Carrying a lower bound's operators from one geometry to the next: two C–H σ bonds and one lone pair of the methyl anion with its C–H4 bond stretched to 1.80 Å

The methyl anion (CH₃⁻, SMILES [CH3-]), with its C–H4 bond stretched from 1.15 to 1.80 Å. Bond lengths in Å: C–H3 1.15. We keep 6 electrons in 5 atom-centred combinations of RHF/def2-SVP orbitals, and freeze the other 4. They are 1 = sp(C→H3), 2 = s(H3), 3 = p(C→H4), 4 = s(H4), 5 = sp(C).

Let a_p and b_p remove an up and a down electron from orbital p, and E_pq = a_p†a_q + b_p†b_q. Then H = Σ h_pq E_pq + ½ Σ (pq|rs) (E_pq E_rs − δ_qr E_ps) is defined by these rounded integrals, with h_pq = h_qp and (pq|rs) = (qp|rs) = (rs|pq). Any others are set to zero. That can drop small repulsion integrals, apart from their mean field, which we add to h. With that and the rounding, this H is only a model of the active space. Energies are in millihartree.
h11 = −2316, h22 = −1785, h33 = −2167, h44 = −1538, h55 = −2142, h12 = −363, h13 = −69, h14 = −23, h15 = −143, h23 = −19, h24 = −10, h25 = −80, h34 = −68, h35 = −95, h45 = −53
(11|11) = 779, (11|22) = 475, (11|33) = 597, (11|44) = 272, (11|55) = 523, (22|22) = 771, (22|33) = 359, (22|44) = 214, (22|55) = 320, (33|33) = 629, (33|44) = 320, (33|55) = 515, (44|44) = 622, (44|55) = 256, (55|55) = 604
(12|12) = 15, (13|13) = 59, (14|14) = 2, (15|15) = 47, (23|23) = 5, (25|25) = 9, (34|34) = 9, (35|35) = 62, (45|45) = 2
(11|12) = 3, (11|13) = 13, (11|15) = 44, (11|23) = 2, (11|24) = −4, (11|25) = 5, (11|34) = −30, (11|45) = 7, (22|12) = 22, (22|13) = 7, (22|14) = 3, (22|15) = 34, (22|23) = −13, (22|24) = −9, (22|25) = −33, (22|34) = −8, (22|35) = −11, (22|45) = 3, (33|12) = −14, (33|13) = 21, (33|14) = 2, (33|15) = 10, (33|23) = 8, (33|25) = 14, (33|34) = −22, (33|35) = 37, (33|45) = 6, (44|12) = −2, (44|13) = 22, (44|14) = −2, (44|15) = −4, (44|23) = 9, (44|25) = 4, (44|34) = −7, (44|35) = 36, (44|45) = −7, (55|12) = −20, (55|13) = −19, (55|14) = 3, (55|15) = 7, (55|23) = 7, (55|24) = −2, (55|25) = 26, (55|34) = −24, (55|35) = 7, (55|45) = 9
(12|13) = 2, (12|15) = 7, (12|23) = −2, (12|25) = −3, (12|34) = 2, (12|35) = −5, (13|14) = −5, (13|25) = −4, (13|34) = 4, (13|35) = 23, (13|45) = −4, (14|35) = −4, (15|23) = −4, (15|25) = −7, (15|34) = −3, (15|35) = −12, (23|35) = 5, (25|35) = 4, (34|35) = 5, (35|45) = −5

E₀ is the lowest energy of this finite-basis H for 6 electrons with total spin 0. ⟨H⟩ is linear in the moments γ_pq = ⟨E_pq⟩ and Γ(pq|rs) = ⟨E_pq E_rs⟩ − δ_qr γ_ps, the spin-free one- and two-electron reduced density matrices (RDMs). As H is real, we can take the state to be real, with γ_pq = γ_qp and Γ(pq|rs) = Γ(rs|pq) = Γ(qp|sr). Minimizing ⟨H⟩ over all values of the moments that meet a chosen set of necessary conditions is a semidefinite program, and gives a lower bound (the variational 2-RDM method, or bootstrap).

Our operators are the excitations E_pq, the triplet excitations M_pq = √6 b_p†a_q, the singlet pairs S_pq = b_q a_p + b_p a_q, the triplet pairs T_pq = √6 a_q a_p, the hole pairs S† and T†, and c_p = √2 a_p and c†. The square roots only clear fractions. Averaging a state over all directions of its spin leaves γ and Γ unchanged, so we always do so, for trial states too. Then γ and Γ determine the averages of our operators' products. Normal ordering gives
⟨E_pq†E_rs⟩ = δ_pr γ_qs + Γ(qp|rs)
⟨M_pq†M_rs⟩ = 3δ_pr γ_qs − Γ(qp|rs) − 2Γ(qs|rp)
⟨S_pq†S_rs⟩ = Γ(pr|qs) + Γ(ps|qr)
For holes, add 2δ_pq w_rs + 2δ_rs w_pq − δ_ps w_rq − δ_rq w_ps to each Γ(pq|rs), where w = δ − γ.

The N-representability conditions that we impose are:
- Sum rules, two for the number of electrons and one for the total spin: Σ γ_pp = 6, Σ_r Γ(pq|rr) = 5γ_pq and Σ_r Γ(pr|rq) = −γ_pq.
- Box bounds: 0 ≤ γ_pp ≤ 2, 0 ≤ Γ(pp|qq) ≤ 4, and any other γ is within ±1 and Γ within ±2.
- ⟨A†A⟩ ≥ 0 for each single operator A above.
- The square O†O has ⟨O†O⟩ ≥ 0 for every real combination O of the operators in a chosen basis, so that their moment matrix ⟨A†B⟩ is positive semidefinite. It has a block for each type of operator, and the constant 1 counts as type E. Complete blocks give the P (S, T), Q (S†, T†) and G (E, M) conditions.

This H is small enough to diagonalize, so we do that first. To make a trial state, we take the main kets of the exact lowest state, and optimize and round their amplitudes. This trial state, which we don't normalize, gives an upper bound. In its kets, pq creates the singlet pair a_p†b_q† + a_q†b_p†, and pp creates a_p†b_p†.
ψ = 100|12 44 55⟩ + 95|12 34 55⟩ + 89|11 44 55⟩ + 81|22 34 55⟩ + 76|22 44 55⟩ + 73|11 34 55⟩ + 38|12 33 55⟩ + 35|22 33 55⟩ + 28|11 33 55⟩ − 10|12 33 44⟩ − 9|11 33 44⟩ − 8|22 33 44⟩ − 5|12 33 45⟩ − 5|22 33 45⟩ − 4|11 22 34⟩ − 4|11 22 44⟩ − 4|11 24 55⟩ + 4|13 24 55⟩ − 4|33 44 55⟩ − 3|11 33 45⟩ − 2|11 23 44⟩ + 2|11 24 33⟩ − 2|11 25 34⟩ − 2|11 25 44⟩ + 2|14 22 55⟩ − 2|15 22 44⟩ − 2|24 33 55⟩ + 2|25 33 44⟩ + |13 22 44⟩ + |13 22 45⟩
Its energy is U ≈ −7048.827, and its correlation energy, counted from the determinant of its most occupied natural orbitals, is 45. The orbitals hold 0.99, 1.01, 0.71, 1.30 and 1.99 electrons. By the gap we mean U minus the lower bound, and by a gain or loss a rise or fall of the lower bound. We also solve with complete blocks beforehand, and use that bound and E₀ to judge our progress and decide when to stop.

We start from 79 operators, and add 4 by a quick search that, after each solve, takes the candidate with the highest estimated gain per operator. That gives this basis:
Complete blocks: c, c†
Block E: all but E14, E24, E34, E41, E42, E43, E45 and E54
Block M: all but M14, M34, M41, M42 and M45
Block S: all but S14, S24, S34 and S45
Block S†: all but S14†, S24† and S45†
Block T: all but T14, T24, T34 and T45
Block T†: all but T14†, T24†, T34† and T45†
The bound is then −7093.9.

At each step we look for single operators or small groups that would rule out the current minimizer, and shortlist them, mainly by cheap estimates that use ψ. We try each candidate by solving again, and keep the one that raises the bound most per operator. Those that we show or work through are picked afterwards: the winner, and a sample that favours large gains and violations. Choices are made before rounding, and ties or very near ties are broken arbitrarily. Gains, losses and computed bounds follow from the rounded gaps, so a very small gain or loss shows as zero. Moments, matrix entries, weights and other diagnostics are each rounded from unrounded values, so they can disagree in the last digits, or show as zero when small. Numbers are computed in floating point unless they are called proved. Proved bounds are rounded outwards, and the windows between them come from the printed numbers, as do percentages. By the minimizer we mean the optimal moments, taken near their analytic centre if they aren't unique.

The dual solution is a certificate: it writes ⟨H⟩ as the bound plus nonnegative terms, such as weighted squares. A term's slack is its value in ψ, so the slacks add up to the gap and show where the bound, or ψ, falls short. In a tight certificate, an operator's square can therefore have a large weight only if the operator nearly annihilates ψ. A certificate's split into squares isn't unique, so squares that we quote in different places can come from different splits.

Step 1. The gap is 45.1. We try 29 candidates, and show 12.
Terms with most slack, taking at most one from each block: 4.0(2 + Γ(12|34)) has 11; 4.0(2 + Γ(11|14)) has 8.
(a) The minimizer has Γ(14|44) = 1.99 (0.01 in ψ; coefficient −4 in ⟨H⟩, counting every term with this moment), γ11 = 1.00, γ14 = −0.03, γ44 = 1.28, Γ(11|44) = 1.33, Γ(14|41) = −0.59 and Γ(44|44) = 0.64. For O = M41 + 0.9 M44,
⟨O†O⟩ = [3γ11 − 2Γ(11|44) − Γ(14|41)] + 0.81[3γ44 − 3Γ(44|44)] + 1.8[3γ14 − 3Γ(14|44)] = 0.93 + 1.56 − 10.91 = −8.42, against 2.4 in ψ.
Adding M41 would constrain Γ(12|34), Γ(11|14) and Γ(15|34), whose box-bound terms have slack 11.3 + 8.0 + 4.0 = 23.3. It gains 26.3.
(b) The minimizer has Γ(11|14) = −2 (0.01 in ψ; coefficient 0 in ⟨H⟩) and Γ(11|11) = 0.38. For O = M14 − 0.7 M11 + 0.7 M44,
⟨O†O⟩ = [3γ44 − 2Γ(11|44) − Γ(14|41)] + 0.49[3γ11 − 3Γ(11|11)] + 0.49[3γ44 − 3Γ(44|44)] − 1.4[3γ14 − 3Γ(11|14)] − 4.2Γ(14|44) + 0.98[Γ(11|44) + 2Γ(14|41)] = 1.77 + 0.91 + 0.94 − 8.27 − 8.36 + 0.15 = −12.86, against 3.6 in ψ.
Adding M14 would constrain Γ(12|34), Γ(11|14) and Γ(15|34), whose box-bound terms have slack 11.3 + 8.0 + 4.0 = 23.3. It gains 26.6.
(c) For O = S11 + S14,
⟨O†O⟩ = 2Γ(11|11) + [Γ(11|44) + Γ(14|41)] + 4Γ(11|14) = 0.76 + 0.74 − 8.00 = −6.50, against 1.5 in ψ.
Adding S14 would constrain Γ(11|14), whose box-bound term has slack 8.0. It gains 11.5.
Gains from other candidates: E24 → 7.6; E41 → 25.0; E42 → 6.8; E43 → 17.9; S34 → 1.7; S14† → 11.1; T14† → 4.5; T24† → 14.3; T34† → 4.4.
We keep M14, which moves an electron from s(H4) to sp(C→H3) and flips its spin. The operator M14 + M24 puts an electron into the bonding combination of sp(C→H3) and s(H3), φ1 + φ2 (where φ_p is orbital p), which already holds 1.98 electrons. So its square averages to only 0.080 in ψ, against 1.9 for M14 alone. The new certificate has M14 in the square of M24 + 0.82 M43 + 0.81 M14 − 0.28 M11 + …, with weight 8.9.

In tables, O combines the new operators, and perhaps some already in the basis, so that its square has a negative average at the minimizer.

Steps 2 to 6, showing only what we keep:
step | gap | add | O | ⟨O†O⟩ | in ψ | gain
2 | 18.45 | M34 | M53 + 0.8 M33 − 0.8 M34 | −0.51 | 0.056 | 8.08
3 | 10.37 | M42 | M52 + 0.7 M42 + 0.5 M31 | −0.44 | 0.064 | 1.89
4 | 8.48 | M41 | M41 − 0.5 M42 + 0.5 M55 + 0.4 M53 + 0.3 M31 | −0.076 | 0.046 | 1.19
5 | 7.29 | E42 | E52 + 0.9 E42 + 0.6 E31 | −0.16 | 0.026 | 0.69
6 | 6.60 | E34 | E22 − 0.7 E21 − 0.61 E11 − 0.6 E33 + 0.5 E12 + 0.28 E34 | −0.027 | 0.031 | 1.16

With 6 operators added, the gap is 5.44. We stop here, and accept this gap against the 2.797 that complete blocks would leave. We try removing each operator in turn, and drop 29 that add little. We keep these, with a gap of 5.71:
Block E: all but E14, E24, E41, E43, E45, E54 and E55
Block M: all but M45 and M55
Block S: S11, S12, S22, S33, S44, S55
Block S†: all but S14†, S24† and S45†

The sum-of-squares certificate for the conditions that we chose, rounded to rational numbers and verified in exact arithmetic, proves E₀ ≥ −7054.54. These are some of its main squares:
weight | operator | slack
325 | E22 + 0.42 E12 − 0.41 E21 − 1.02 + … | 0.6
113 | E11 − 0.41 E12 + 0.4 E21 − 0.45 + … | 0.4
79 | M22 + 0.74 M11 + 0.51 M44 + 0.41 M33 + … | 0.3
34 | M11 + 0.65 M21 − 0.58 M12 + 0.41 M44 + … | 0.3
The operator E22 − E21 takes an electron from the antibonding combination of s(H3) and sp(C→H3), φ2 − φ1, which holds only 0.02 electrons. So its square averages to only 0.062 in ψ, against 1.4 for E22 alone.
The operator E11 − E12 takes an electron from the antibonding combination of sp(C→H3) and s(H3), φ1 − φ2, which holds only 0.02 electrons. So its square averages to only 0.066 in ψ, against 1.4 for E11 alone.
The sum M11 + M22 is √6 times the spin-lowering operator of sp(C→H3) and s(H3) together, whose spins largely cancel: its square averages to 0.007 in ψ, against 1.8 for M22 alone.

With the trial state, we have proved −7054.54 ≤ E₀ ≤ −7048.82, a window of 5.72, or 13% of ψ's correlation energy. Our earlier diagonalization gave E₀ ≈ −7049.36, so the lower bound is off by 5.18 and the upper by 0.54.

The next geometry: two C–H σ bonds and one lone pair of the methyl anion. The orbitals are now 1 = sp(C→H3), 2 = s(H3), 3 = sp(C→H4), 4 = s(H4), 5 = sp(C). We number each geometry's orbitals to match the last as well as we can, by their names, integrals and mean-field density, and carry each operator over by those numbers. H now has these integrals:
h11 = −2438, h22 = −1843, h33 = −2438, h44 = −1843, h55 = −2169, h12 = −342, h13 = −125, h14 = −78, h15 = −98, h23 = −78, h24 = −24, h25 = −63, h34 = −342, h35 = −98, h45 = −63
(11|11) = 764, (11|22) = 467, (11|33) = 632, (11|44) = 365, (11|55) = 517, (22|22) = 762, (22|33) = 365, (22|44) = 262, (22|55) = 321, (33|33) = 764, (33|44) = 467, (33|55) = 517, (44|44) = 762, (44|55) = 321, (55|55) = 570
(12|12) = 14, (13|13) = 65, (14|14) = 5, (15|15) = 48, (23|23) = 5, (25|25) = 8, (34|34) = 14, (35|35) = 48, (45|45) = 8
(11|12) = −2, (11|13) = 33, (11|14) = 14, (11|15) = 38, (11|23) = 7, (11|24) = −4, (11|25) = 5, (11|34) = −22, (11|35) = −10, (11|45) = 14, (22|12) = 19, (22|13) = 27, (22|14) = 11, (22|15) = 29, (22|23) = −10, (22|24) = −5, (22|25) = −29, (22|34) = −6, (22|35) = −17, (22|45) = 4, (33|12) = −22, (33|13) = 33, (33|14) = 7, (33|15) = −10, (33|23) = 14, (33|24) = −4, (33|25) = 14, (33|34) = −2, (33|35) = 38, (33|45) = 5, (44|12) = −6, (44|13) = 27, (44|14) = −10, (44|15) = −17, (44|23) = 11, (44|24) = −5, (44|25) = 4, (44|34) = 19, (44|35) = 29, (44|45) = −29, (55|12) = −18, (55|13) = −22, (55|14) = 11, (55|15) = 17, (55|23) = 11, (55|24) = −2, (55|25) = 21, (55|34) = −18, (55|35) = 17, (55|45) = 21
(12|13) = 6, (12|15) = 6, (12|25) = −3, (12|34) = 2, (12|35) = −6, (13|14) = −4, (13|23) = −4, (13|25) = −7, (13|34) = 6, (13|45) = −7, (14|15) = 5, (14|35) = −5, (15|23) = −5, (15|25) = −4, (15|34) = −6, (15|35) = −14, (15|45) = 6, (23|35) = 5, (25|35) = 6, (25|45) = 2, (34|35) = 6, (34|45) = −3, (35|45) = −4

As before, we first diagonalize H, solve with complete blocks, and make a trial state:
ψ = 100|12 34 55⟩ + 85|12 44 55⟩ + 85|22 34 55⟩ + 77|11 34 55⟩ + 77|12 33 55⟩ + 72|11 44 55⟩ + 72|22 33 55⟩ + 68|22 44 55⟩ + 58|11 33 55⟩ − 4|11 22 34⟩ − 4|11 22 44⟩ − 4|12 33 44⟩ + 4|13 24 55⟩ − 4|22 33 44⟩ − 3|11 22 33⟩ − 3|11 33 44⟩ − 2|11 22 55⟩ − 2|11 23 44⟩ + 2|11 24 33⟩ − 2|11 24 55⟩ − 2|11 25 34⟩ − 2|11 25 44⟩ − 2|12 33 45⟩ + 2|13 22 44⟩ − 2|14 22 33⟩ − 2|22 33 45⟩ − 2|24 33 55⟩ − 2|33 44 55⟩ − |12 35 44⟩ − |15 22 34⟩
Its energy is U ≈ −7837.716, and its correlation energy, counted from the determinant of its most occupied natural orbitals, is 32. The orbitals hold 0.97, 1.04, 0.97, 1.04 and 2.00 electrons, each rounded separately.

With the same 60 operators, the bound is −7843.35 and the gap is 5.63. This is what removing some of them would lose, for the last H and for this one:
operator | loss before | loss now
M11 | 1.14 | 0.70
M33 | 0.51 | 0.26
M43 | 2.05 | 2.91
M44 | 65.2 | 200.3
M53 | 0.88 | 0.33
M54 | 64.8 | 232.3
S11 | 0.20 | 0.22
S35† | 0.75 | 0.44
S44† | 6.25 | 1.48

Step 1. The gap is 5.63. We try 25 candidates, and show 9.
Slack in each block or other part of the certificate, leaving out any that rounds to zero: single operators 0.2, E 2.0, M 2.1, S 0.2, S† 1.1.
The off-diagonal moments that lower the minimizer's energy most, relative to ψ, are γ13 = 0.019 (0.006 in ψ; coefficient −250 in ⟨H⟩), γ23 = 0.011 (0.001 in ψ; coefficient −156 in ⟨H⟩), Γ(13|13) = −0.025 (−0.005 in ψ; coefficient 65 in ⟨H⟩) and Γ(13|55) = 0.040 (0.013 in ψ; coefficient −44 in ⟨H⟩).
add | O | ⟨O†O⟩ | in ψ | gain
E43 | E44 − 0.8 E33 − 0.8 E43 + 0.7 E34 − 0.2 E11 | −0.010 | 0.0060 | 0.92
E45 | E51 − 0.9 E52 + 0.7 E45 + 0.6 E35 | −0.020 | 0.022 | 0.57
M45 | M51 − 0.9 M52 − 0.7 M45 − 0.6 M35 | −0.063 | 0.065 | 0.46
S15 | S12 − 0.61 S22 − 0.6 S11 − 0.1 S33 + 0.04 S15 − 0.03 S55 | −0.0010 | 0.0064 | 0.05
S34 | S44 + 0.8 S22 − 0.8 S34 − 0.7 S12 | −0.041 | 0.015 | 0.46
S45† | S45† − 0.7 S44† + 0.6 S33† | −0.011 | 0.0036 | 0.36
T12†, T15†, T34† | T34† + 0.9 T12† − 0.4 T15† | −0.041 | 0.0010 | 0.35
T12†, T34† | T12† + T34† | −0.037 | 0.0009 | 0.32
T34†, T35† | T34† − 0.8 T35† | −0.019 | 0.0027 | 0.26
We keep E43, which moves an electron from sp(C→H4) to s(H4). The operator E43 − E44 takes an electron from the antibonding combination of sp(C→H4) and s(H4), φ3 − φ4, which holds only 0.02 electrons. So its square averages to only 0.054 in ψ, against 1.6 for E43 alone. The new certificate has E43 in the square of E44 − 0.6 E43 + 0.55 E34 − 0.44 + …, with weight 192, and its cross terms with E43 supply −129 of the coefficient −684 of γ34 in ⟨H⟩.

Step 2. The gap is 4.71. We try 24 candidates, and show 9.
Terms with most slack: the square of E22 + 0.96 E44 + 0.95 E31 − 2.92 + … with weight 45 has 0.8; the square of M22 + 0.91 M11 + 0.66 M13 + 0.54 M43 + … with weight 16 has 0.6; the square of S55† + 0.77 S12† + 0.52 S11† + 0.5 S22† + … with weight 62 has 0.42.
add | O | ⟨O†O⟩ | in ψ | gain
E14 | E31 + E42 + 0.7 E13 − 0.7 E14 | −0.014 | 0.034 | 0.33
E24 | E13 + E24 + 0.9 E31 + 0.9 E42 | −0.025 | 0.039 | 0.43
S34 | S44 + 0.9 S11 − 0.8 S34 − 0.7 S12 | −0.056 | 0.019 | 0.44
E54 | E54 + 0.6 E11 + 0.6 E22 − 0.6 E44 − 0.55 E33 | −0.014 | 0.0063 | 0.44
M45 | M54 − 0.8 M43 + 0.8 M53 − 0.6 M33 + 0.5 M45 + 0.45 M35 | −0.014 | 0.020 | 0.36
S14 | S12 − 0.62 S22 − 0.6 S11 − 0.1 S33 + 0.05 S14 − 0.03 S55 | −0.00089 | 0.0078 | 0.03
S25 | S12 − 0.67 S22 − 0.54 S11 − 0.1 S33 + 0.04 S25 − 0.03 S55 | −0.0011 | 0.0066 | 0.04
S45† | S45† − 0.7 S44† + 0.6 S33† | −0.011 | 0.0036 | 0.23
T12†, T34†, T35† | T34† + 0.8 T12† − 0.6 T35† | −0.038 | 0.0014 | 0.54
We keep S34, which takes a singlet pair from sp(C→H4) and s(H4). The operator S34 − S44 takes an electron from the antibonding combination of sp(C→H4) and s(H4), φ3 − φ4, which holds only 0.02 electrons. So its square averages to only 0.028 in ψ, against 1.2 for S34 alone. The new certificate has S34 in the square of S34 − 0.87 S33 + 0.83 S12 − 0.43 S44 − 0.06 S55 + …, with weight 7.9, and its cross terms with S34 supply −2.0 of the coefficient −8 of Γ(35|45) in ⟨H⟩.

Step 3. The gap is 4.27. We try 24 candidates, and show 10.
(a) The minimizer has Γ(25|45) = 0.028 (0.011 in ψ; coefficient 4 in ⟨H⟩). For A = S55†, B = S24† and C = S23†,
⟨A†A⟩ = 4 − 4γ55 + 2Γ(55|55) = 0.009
⟨A†B⟩ = 2Γ(25|45) = 0.056, ⟨B†B⟩ = 2 − γ22 − γ44 + Γ(22|44) + Γ(24|42) = 0.415
⟨A†C⟩ = 2Γ(25|35) = −0.027, ⟨B†C⟩ = −γ34 + Γ(22|34) + Γ(23|42) = −0.471, ⟨C†C⟩ = 2 − γ22 − γ33 + Γ(22|33) + Γ(23|32) = 0.55
So O = A − 0.8B − 0.6C has ⟨O†O⟩ = −0.037, against 0.017 in ψ.
Adding S24† gains 0.21.
(b) The minimizer has Γ(15|45) = −0.030 (−0.012 in ψ; coefficient 12 in ⟨H⟩) and Γ(25|45) = 0.028 (0.011 in ψ; coefficient 4 in ⟨H⟩). For A = E51, B = E52, C = E35 and D = E45,
⟨A†A⟩ = γ11 + Γ(15|51) = 0.004
⟨A†B⟩ = γ12 + Γ(15|52) = −0.0001, ⟨B†B⟩ = γ22 + Γ(25|52) = 0.004
⟨A†C⟩ = Γ(15|35) = 0.0125, ⟨B†C⟩ = Γ(25|35) = −0.0136, ⟨C†C⟩ = γ55 + Γ(35|53) = 1.031
⟨A†D⟩ = Γ(15|45) = −0.0297, ⟨B†D⟩ = Γ(25|45) = 0.0281, ⟨C†D⟩ = Γ(35|54) = −0.978, ⟨D†D⟩ = γ55 + Γ(45|54) = 0.964
So O = A − 0.9B + 0.6C + 0.6D has ⟨O†O⟩ = −0.015, against 0.019 in ψ.
Adding E45 gains 0.51.
Gains from other candidates: E41 → 0.19; E54 → 0.47; M45 → 0.41; S23 → 0.06; S45 → 0.08; S45† → 0.29; T12† and T34† → 0.23; T12†, T34† and T35† → 0.63.
We keep E45, which moves an electron from sp(C) to s(H4).

With 3 operators added, the gap is 3.76. We stop here, and accept this gap against the 1.920 that complete blocks would leave. We try removing each operator in turn, and drop E32, E52, S22, S44 and S23†, which add little. The gap is then 3.95.

The sum-of-squares certificate for the conditions that we chose, rounded to rational numbers and verified in exact arithmetic, proves E₀ ≥ −7841.67. These are some of its main squares:
weight | operator | slack
272 | E44 − 0.4 E43 + 0.4 E34 − 0.67 + … | 0.40
235 | E22 + 0.45 E12 − 0.44 E21 − 0.7 + … | 0.37
111 | M44 + 0.65 M33 + 0.63 M22 + 0.5 M11 + … | 0.21
83 | M11 + 0.53 M21 + 0.37 M22 − 0.25 M12 + … | 0.31
To see why E44 and E43 go together, note that E44|12 44 55⟩ = E43|12 34 55⟩. These kets have amplitudes 85 and 100 in ψ, so they cancel in E44 − 0.85 E43. Its square averages to 0.070 in ψ, against 1.5 for E44 alone.

With the trial state, we have proved −7841.67 ≤ E₀ ≤ −7837.71, a window of 3.96, or 12% of ψ's correlation energy. Our earlier diagonalization gave E₀ ≈ −7838.31, so the lower bound is off by 3.36 and the upper by 0.60.

Here is a summary, with the gap that each H has if we give it the final basis, or complete blocks:
C–H4 in Å | gap at first | added | dropped | kept | gap then | with the final basis | with complete blocks
1.8 | 45.1 | 6 | 29 | 60 | 5.71 | 6.00 | 2.797
1.15 | 5.63 | 3 | 5 | 58 | 3.95 | 3.95 | 1.920